A particle on a graph of six sites and eight bonds with two leads

A particle hops with amplitude −1 along the bonds 1–2, 1–3, 2–3, 2–4, 3–4, 4–5, 4–6, 5–6, and along semi-infinite chains: one at site 3 and one at site 5. The graph's sites have energies ε, and the chains' sites 0. Is the bottom of the spectrum, E₀, a bound state below the band edge −2?
  (a) ε = (0, 1, 1, 1, 0, 1)
  (b) ε = (0, 0, 0, 0, 0, 0)
  (c) ε = (1, 0, 2, 1, 0, 0)
  (d) ε = (2, 0, 1, 2, 1, 1)

Bounds are rounded outwards (lower ones down, upper ones up). Percentages come from the rounded numbers as printed.

(a) No hopping is positive, so for any positive ψ, H minus the ratios Hψ/ψ is a sum of squares. The least ratio is therefore a lower bound, even if ψ is not normalizable. Let ψ change by a factor x with each step out along a chain, where the ratio is then −x − 1/x. With x = 4/7 and ψ = (19, 20, 23, 24, 22, 14), Hψ on the graph is
  −20 − 23 = −43, 20 − 19 − 23 − 24 = −46, 23 − 19 − 20 − 24 − 92/7 = −372/7, 24 − 20 − 23 − 22 − 14 = −55, −24 − 14 − 88/7 = −354/7, 14 − 24 − 22 = −32
The least ratio is −372/161 there and −65/28 outside, so E₀ ≥ −65/28 ≥ −2.3215.

For an upper bound, take x = 3/5 and ψ = (4, 4, 5, 5, 5, 3). A chain at site i has the amplitudes ψᵢx, ψᵢx², …, which add ψᵢ²x²/(1 − x²) to the squared norm and −2ψᵢ²x/(1 − x²) to the energy. Over the chains Σψᵢ² = 50, so ⟨H⟩ = [−2(16 + 20 + 20 + 20 + 25 + 25 + 15 + 15) + 16 + 25 + 25 + 9 − 50·(15/8)]/[116 + 50·(9/16)] = −2646/1153 ≤ −2.2948. As that is below −2, the particle binds.

Hence −2.3215 ≤ E₀ ≤ −2.2948, a gap of 9.1% of the trial state's binding energy (2.2948 − 2 = 0.2948). Numerically (uncertified) E₀ ≈ −2.2984, so the lower bound has 87% of the slack.

(b) With x = 2/5 and ψ = (11, 15, 17, 17, 10, 9), Hψ is
  −15 − 17 = −32, −11 − 17 − 17 = −45, −11 − 15 − 17 − 34/5 = −249/5, −15 − 17 − 10 − 9 = −51, −17 − 9 − 4 = −30, −17 − 10 = −27
The least ratio is −3 there and −29/10 outside, so E₀ ≥ −3.

For an upper bound, take x = 2/5 and ψ = (5, 7, 8, 8, 5, 4). Over the chains Σψᵢ² = 89, so ⟨H⟩ = [−2(35 + 40 + 56 + 56 + 64 + 40 + 32 + 20) − 89·(20/21)]/[243 + 89·(4/21)] ≤ −2.9650. As that is below −2, the particle binds.

Hence −3 ≤ E₀ ≤ −2.9650, a gap of 3.6% of the trial state's binding energy (2.965 − 2 = 0.965). Numerically E₀ ≈ −2.9679, so the lower bound has 92% of the slack.

(c) With x = 6/11 and ψ = (9, 17, 12, 19, 19, 16), Hψ is
  9 − 17 − 12 = −20, −9 − 12 − 19 = −40, 24 − 9 − 17 − 19 − 72/11 = −303/11, 19 − 17 − 12 − 19 − 16 = −45, −19 − 16 − 114/11 = −499/11, −19 − 19 = −38
The least ratio is −499/209 there and −157/66 outside, so E₀ ≥ −499/209 ≥ −2.3876.

For an upper bound, take x = 5/9 and ψ = (3, 6, 4, 7, 7, 6). Over the chains Σψᵢ² = 65, so ⟨H⟩ = [−2(18 + 12 + 24 + 42 + 28 + 49 + 42 + 42) + 9 + 32 + 49 − 65·(45/28)]/[195 + 65·(25/56)] ≤ −2.3590. As that is below −2, the particle binds.

Hence −2.3876 ≤ E₀ ≤ −2.3590, a gap of 8.0% of the trial state's binding energy (2.359 − 2 = 0.359). Numerically E₀ ≈ −2.3601, so the lower bound has 96% of the slack.

(d) With x = 3/4 and ψ = (14, 29, 27, 20, 14, 11), Hψ is
  28 − 29 − 27 = −28, −14 − 27 − 20 = −61, 27 − 14 − 29 − 20 − 81/4 = −225/4, 40 − 29 − 27 − 14 − 11 = −41, 14 − 20 − 11 − 21/2 = −55/2, 11 − 20 − 14 = −23
The least ratio is −61/29 there and −25/12 outside, so E₀ ≥ −61/29 ≥ −2.1035.

For an upper bound, take x = 3/4 and ψ = (4, 9, 8, 6, 4, 3). Over the chains Σψᵢ² = 80, so ⟨H⟩ = [−2(36 + 32 + 72 + 54 + 48 + 24 + 18 + 12) + 32 + 64 + 72 + 16 + 9 − 80·(24/7)]/[222 + 80·(9/7)] = −1571/758 ≤ −2.0725. As that is below −2, the particle binds.

Hence −2.1035 ≤ E₀ ≤ −2.0725, a gap of 43% of the trial state's binding energy (2.0725 − 2 = 0.0725). Numerically E₀ ≈ −2.0743, so the lower bound has 94% of the slack.